A two-dimensional acceptor with heavy–light hole mixing

In effective atomic units H = ½p² + 0.2[(p_x² − p_y²)σ_x + 2p_xp_yσ_y] − 0.1σ_z − 1/r, with Pauli matrices σ for the two hole subbands. Enclose E, the second level with F_z = L_z + σ_z = 1, in the 2D continuum.

Bounds are rounded outwards (lower ones down, upper ones up), and each ε up to which W ≥ 0 is proved is rounded down. Gaps and percentages come from the printed numbers.

The bands' inverse masses are 0.6 and 1.4. At p = 0 the states σ_z = 1, −1 have energies −0.1 and 0.1, so the lowest edge is E₀ = −0.1. The kinetic energy is ½p·Gp for a 4×4 matrix G, whose symmetric choice has eigenvalues 0.2, 1 (×2) and 1.8. The momenta commute, so 0.4iε_abσ_z can be added to G_ab for free, which makes them 0.6 (×3) and 2.2.

The kinetic energy is at least 0.3p², and the sector's second Coulomb level has n = 3/2, so E ≥ −1/(2·0.6·1.5²) − 0.1 ≥ −0.4704.

To prove E ≥ ε, show that H − ε has at most one negative eigenvalue. For a share t of the kinetic energy, write H − ε = [t(p² + λ²)/2 − 1/r] + W. The bracket is diagonal in the Sturmians, which are Coulomb functions with the common exponent λ and ⟨1/r⟩ = 1. Its entries are tλn − 1, with n = radial nodes + |m| + ½, so only the first few are negative. W is a sum of squares ‖Xψ‖². Projecting each Xψ on a few Sturmians can only lower it, and leaves a finite matrix (Bazley–Fox).

Take t = 0.59, λ = 1 and ε = −0.3951, so that W = ½p·(G − 0.59)p + diag(0.0001, 0.2001). Drop the last term, which is positive. Let c₁ to c₁₀ be ψ's coefficients on (n, m, spin) = (1/2, 0, ↑), (3/2, 0, ↑), (5/2, 0, ↑), (5/2, 2, ↓), (7/2, 0, ↑), (7/2, 2, ↓), (9/2, 0, ↑), (9/2, 2, ↓), (11/2, 0, ↑), (11/2, 2, ↓). The bracket is nonnegative on all others, and on these it gives
  −0.705c₁² − 0.115c₂² + 0.475c₃² + 0.475c₄² + 1.065c₅² + 1.065c₆² + 1.655c₇² + 1.655c₈² + 2.245c₉² + 2.245c₁₀².
Projected on n ≤ 9/2, the term in p·(G − t)p adds
  0.09567(c₁ + (6/7)c₂ − (5/14)c₃ − 2.134c₄ − (1/2)c₅ − (10√30/41)c₆ − (9/14)c₇ − 0.9917c₈ − (5/14)c₉ − 0.5049c₁₀)²
  + 0.1757(c₂ + (3/4)c₃ + (5√6/41)c₄ − (7/12)c₅ − 1.559c₆ − (3/4)c₇ − (15√10/41)c₈ − (5/12)c₉ − 0.5891c₁₀)²
  + 0.2306(c₃ + (20√6/123)c₄ + (5/9)c₅ + 0.2969c₆ − c₇ − (20√10/41)c₈ − (5/9)c₉ − 0.7854c₁₀)²
  + 0.02447(c₄ + 0.4227c₆ − 0.06359c₈ − 0.03238c₁₀)²
  + 0.2278(c₅ + (4√30/41)c₆ − c₉ − (4√210/41)c₁₀)²
  + 0.02801(c₆ + 0.4604c₈ − 0.07659c₁₀)²
  + 0.02757(c₈ + (√21/7)c₁₀)²
  + 0.01476(c₁₀)².
The sum has the diagonal −0.609, 0.131, 0.817, 0.987, 1.45, 1.78, 2.02, 2.57, 2.59, 2.95. Eliminating c₁₀ down to c₁ gives the pivots 2.95, 2.51, 2.47, 1.88, 1.72, 1.31, 0.953, 0.653, 0.0071, −0.791. With only one negative pivot, E ≥ −0.3951.

Now every square is projected on n ≤ N + 1. The upper bound is Rayleigh–Ritz's on n ≤ N, with its own λ, and both are checked in interval arithmetic.
N | functions | λ | t | lower | upper | gap/binding | seconds, given λ
3/2 | 2 | 1 | 0.59 | −0.413 | −0.322 | 0.34 | 0.05
5/2 | 4 | 1 | 0.58 | −0.398 | −0.332 | 0.25 | 0.05
9/2 | 8 | 1 | 0.56 | −0.383 | −0.3621 | 0.078 | 0.04
13/2 | 12 | 1 | 0.55 | −0.3764 | −0.3658 | 0.040 | 0.04
19/2 | 18 | 1 | 0.54 | −0.3725 | −0.36711 | 0.020 | 0.05
27/2 | 26 | 1 | 0.54 | −0.3702 | −0.36742 | 0.010 | 0.05
39/2 | 38 | 1 | 0.53 | −0.3690 | −0.36753 | 0.0055 | 0.05
55/2 | 54 | 1 | 0.53 | −0.36831 | −0.36756 | 0.0028 | 0.07
79/2 | 78 | 1 | 0.53 | −0.36795 | −0.367577 | 0.0014 | 0.09
111/2 | 110 | 1 | 0.53 | −0.36777 | −0.367580 | 7.1e-4 | 0.1
159/2 | 158 | 1 | 0.53 | −0.367674 | −0.367581 | 3.5e-4 | 0.2
The binding energy obeys 0.267581 ≤ E₀ − E ≤ 0.267674, and relative gaps use its lower end. The earlier lower bounds fall short of the best upper one by 38% (heaviest mass) and 10% (the worked projection).

At N = 159/2 and λ = 1, a small t leaves more Sturmians with tλn < 1, and a large t makes W ≥ 0 fail sooner:
t | 1/(tλ) | W ≥ 0 is proved up to ε = | lower
0.05 | 20.0 | −0.1250 | −0.3723
0.1 | 10.0 | −0.1500 | −0.3691
0.3 | 3.33 | −0.2500 | −0.36789
0.53 | 1.89 | −0.3650 | −0.367674
0.56 | 1.79 | −0.3800 | −0.3801

The best Ritz function's moments (uncertified) are ⟨1/r⟩ ≈ 0.546, ⟨r⟩ ≈ 2.87, ⟨p²⟩ ≈ 0.762 and ⟨σ_z⟩ ≈ 0.946. The weights of abs(m) = 0 and 2 are 0.9728 and 0.0272.

Other levels, bounded the same way:
sector | level | lower | upper | level − E ≥ | ≤
F_z = 0 | 1 | −0.40051 | −0.40049 | −0.03293 | −0.03281
F_z = 2 | 1 | −0.35180 | −0.35179 | 0.01578 | 0.01589
F_z = −1 | 1 | −2.21269 | −2.21242 | −1.84511 | −1.84474
F_z = 1 | 1 | −2.39490 | −2.39463 | −2.02732 | −2.02695

Varying the coefficient of −σ_z:
coefficient of −σ_z | E₀ | binding at least | at most
0 | 0 | 0.27435 | 0.27444
0.05 | −0.05 | 0.27058 | 0.27067
0.1 | −0.1 | 0.26758 | 0.26768
0.2 | −0.2 | 0.26292 | 0.26303
0.4 | −0.4 | 0.25657 | 0.25668